Charge transfer with five strictly correlated electrons on 9 sites of a triangular lattice

A finite lattice model has five electrons, at most one per site. Along two unit vectors at 60°, the sites are A (1,0), B (1,1), C (0,2), D (1,2), E (5,0), F (4,1), G (5,1), H (5,2), J (4,3):

  A       E
   B     F G
  C D       H
           J

The screened pair energy 100 exp(−r/2)/r is rounded to w = 61, 24, 18, 10, 7, 5, 5, 3, 3, 2, 2, 1, 1 at squared distances r² = 1, 3, 4, 7, 9, 12, 13, 16, 19, 21, 25, 27, 28. For 0 ≤ x ≤ 0.7 the mean occupations are ρ = A 0.6, B 0.45, C 0.3, D 0.3 + x, E 1 − x, F 0.65, G 0.75, H 0.55, J 0.4. A plan is a mixture of configurations (lists of occupied sites) with these means, and V(x) is the least mean repulsion of any plan.

The pair energies are
   B  C  D E  F  G  H  J
A 61 24 18 3  5  2  1  1
B    61 61 5  7  3  2  3
C       61 3  5  2  2  2
D          5 10  5  3  5
E            61 61 18 10
F               61 24 18
G                  61 24
H                     61

Lower bounds. For a potential u on the sites, let c be the least of repulsion minus summed u over the 126 configurations. Averaging over a plan gives V(x) ≥ c + Σ u_i ρ_i(x), a line of slope u_D − u_E. Each u below is optimal at the stated x, and a configuration that attains c is in brackets.
1. At x = 0, u = (15, 57, 16, 18, 84, 95, 124, 43, 0) has c = 187 − 294 = −107 (ABEFH) and Σuρ = 307.25 − 66x, so V ≥ 200.25 − 66x.
2. At x = 0.7, u = (34, 82, 44, 55, 39, 54, 80, 40, 0) has c = 217 − 291 = −74 (ABDGH) and Σuρ = 243.1 + 16x, so V ≥ 169.1 + 16x.
3. Lines 1 and 2 cross at x ≈ 0.38, where u = (38, 86, 39, 48, 83, 96, 124, 42, 0) has c = 233 − 392 = −159 (ABDFG) and Σuρ = 349.1 − 35x, so V ≥ 190.1 − 35x.
4. Lines 1 and 3 cross at x ≈ 0.33, where u = (15, 63, 16, 25, 83, 96, 124, 42, 0) has c = 227 − 340 = −113 (ABFGH) and Σuρ = 311.15 − 58x, so V ≥ 198.15 − 58x.
5. Lines 2 and 3 cross at x ≈ 0.41, where u = (38, 86, 46, 55, 45, 58, 86, 42, 0) has c = 233 − 323 = −90 (ABDFG) and Σuρ = 262.1 + 10x, so V ≥ 172.1 + 10x.
6. Lines 1 and 4 cross at x ≈ 0.26, where u = (15, 62, 16, 23, 84, 95, 124, 43, 0) has c = 187 − 299 = −112 (ABEFH) and Σuρ = 311 − 61x, so V ≥ 199 − 61x.
7. Lines 2 and 5 cross at x = 0.5, where u = (36, 84, 46, 55, 43, 56, 84, 42, 0) has c = 217 − 301 = −84 (ABDGH) and Σuρ = 255.2 + 12x, so V ≥ 171.2 + 12x.
8. Lines 4 and 6 cross at x ≈ 0.28, where u = (15, 63, 16, 24, 83, 95, 123, 42, 0) has c = 187 − 298 = −111 (ABEFH) and Σuρ = 309.45 − 59x, so V ≥ 198.45 − 59x.

Upper bounds. At both ends, and wherever the highest line changes, a plan attains it:
x = 0: 0.35 BEFGJ + 0.3 ADEGH + 0.25 ACEFH + 0.05 ABEGJ + 0.05 BCEFG costs 0.35·253 + 0.3·177 + 0.25·146 + 0.05·173 + 0.05·269 = 200.25.
Lines 1 and 6, x = 1.25/5 = 0.25: 0.3 ADEGJ + 0.25 BCFGH + 0.2 ADEFH + 0.1 BEFGJ + 0.05 ABEFH + 0.05 ADEGH + 0.05 BCEFG costs 0.3·134 + 0.25·228 + 0.2·148 + 0.1·253 + 0.05·187 + 0.05·177 + 0.05·269 = 183.75.
Lines 6 and 8, x = 0.55/2 = 0.275: 0.325 ADEGJ + 0.25 BCFGH + 0.225 ADEFH + 0.075 BEFGJ + 0.05 BCEFG + 0.025 ABEFH + 0.025 ABFGH + 0.025 BDEGH costs 0.325·134 + 0.25·228 + 0.225·148 + 0.075·253 + 0.05·269 + 0.025·187 + 0.025·227 + 0.025·224 = 182.225.
Lines 8 and 4, x = 0.3: 0.3 ADEGJ + 0.25 ADEFH + 0.25 BCFGH + 0.05 ABFGJ + 0.05 BCEFG + 0.05 BDEGH + 0.05 BEFGJ costs 0.3·134 + 0.25·148 + 0.25·228 + 0.05·185 + 0.05·269 + 0.05·224 + 0.05·253 = 180.75.
Lines 4 and 3, x = 8.05/23 = 0.35: 0.3 ADEGJ + 0.25 ADEFH + 0.2 BCFGH + 0.05 ABFGJ + 0.05 BCEFG + 0.05 BCFGJ + 0.05 BDEGH + 0.05 BDFGH costs 0.3·134 + 0.25·148 + 0.2·228 + 0.05·185 + 0.05·269 + 0.05·186 + 0.05·224 + 0.05·237 = 177.85.
Lines 3 and 5, x = 18/45 = 0.4: 0.3 ADEGJ + 0.25 ADEFH + 0.2 BCFGH + 0.1 BCFGJ + 0.05 ABDFG + 0.05 BDEGH + 0.05 BDFGH costs 0.3·134 + 0.25·148 + 0.2·228 + 0.1·186 + 0.05·233 + 0.05·224 + 0.05·237 = 176.1.
Lines 5 and 7, x = 0.9/2 = 0.45: 0.25 ADEFH + 0.25 ADEGJ + 0.15 BCFGJ + 0.1 BCFGH + 0.1 BDFGH + 0.05 ABDGH + 0.05 ACDFG + 0.05 BDEGH costs 0.25·148 + 0.25·134 + 0.15·186 + 0.1·228 + 0.1·237 + 0.05·217 + 0.05·193 + 0.05·224 = 176.6.
Lines 7 and 2, x = 2.1/4 = 0.525: 0.225 ADEGJ + 0.2 ADEFH + 0.175 BCFGJ + 0.175 BDFGH + 0.075 ACDGH + 0.05 ABDGH + 0.05 ACDFG + 0.05 BDEFH costs 0.225·134 + 0.2·148 + 0.175·186 + 0.175·237 + 0.075·179 + 0.05·217 + 0.05·193 + 0.05·196 = 177.5.
x = 0.7: 0.25 ACDGH + 0.25 ADFGJ + 0.25 BDEFH + 0.1 BDFGJ + 0.05 ABDGH + 0.05 ACDFG + 0.05 BDEGJ costs 0.25·179 + 0.25·149 + 0.25·196 + 0.1·197 + 0.05·217 + 0.05·193 + 0.05·182 = 180.3.
Mixing neighbouring plans attains it in between, so V is exact throughout. Its greatest sag below its end-to-end chord is 12.75, and relative to that the largest gap was 13% with 2 lines, 4.2% with 3 or 4, 0.78% with 5 or 6 and 0.13% with 7.

At a kink two potentials are optimal, so their difference stops a combination of counts n from fluctuating:
x | slope | in every optimal plan
0.25 | −66 → −61 | n(BD) = 1
0.275 | −61 → −59 | n(BD) − n(EGH) = −1
0.3 | −59 → −58 | n(DFG) = 2
0.35 | −58 → −35 | n(ABCD) = 2
0.4 | −35 → 10 | 7n(CD) − 38n(EFG) = −69
0.45 | 10 → 12 | n(CDHJ) = 2
0.525 | 12 → 16 | n(DJ) − n(EG) = 0
For any bias b between −35 and 10, V(x) − bx is least at x = 0.4.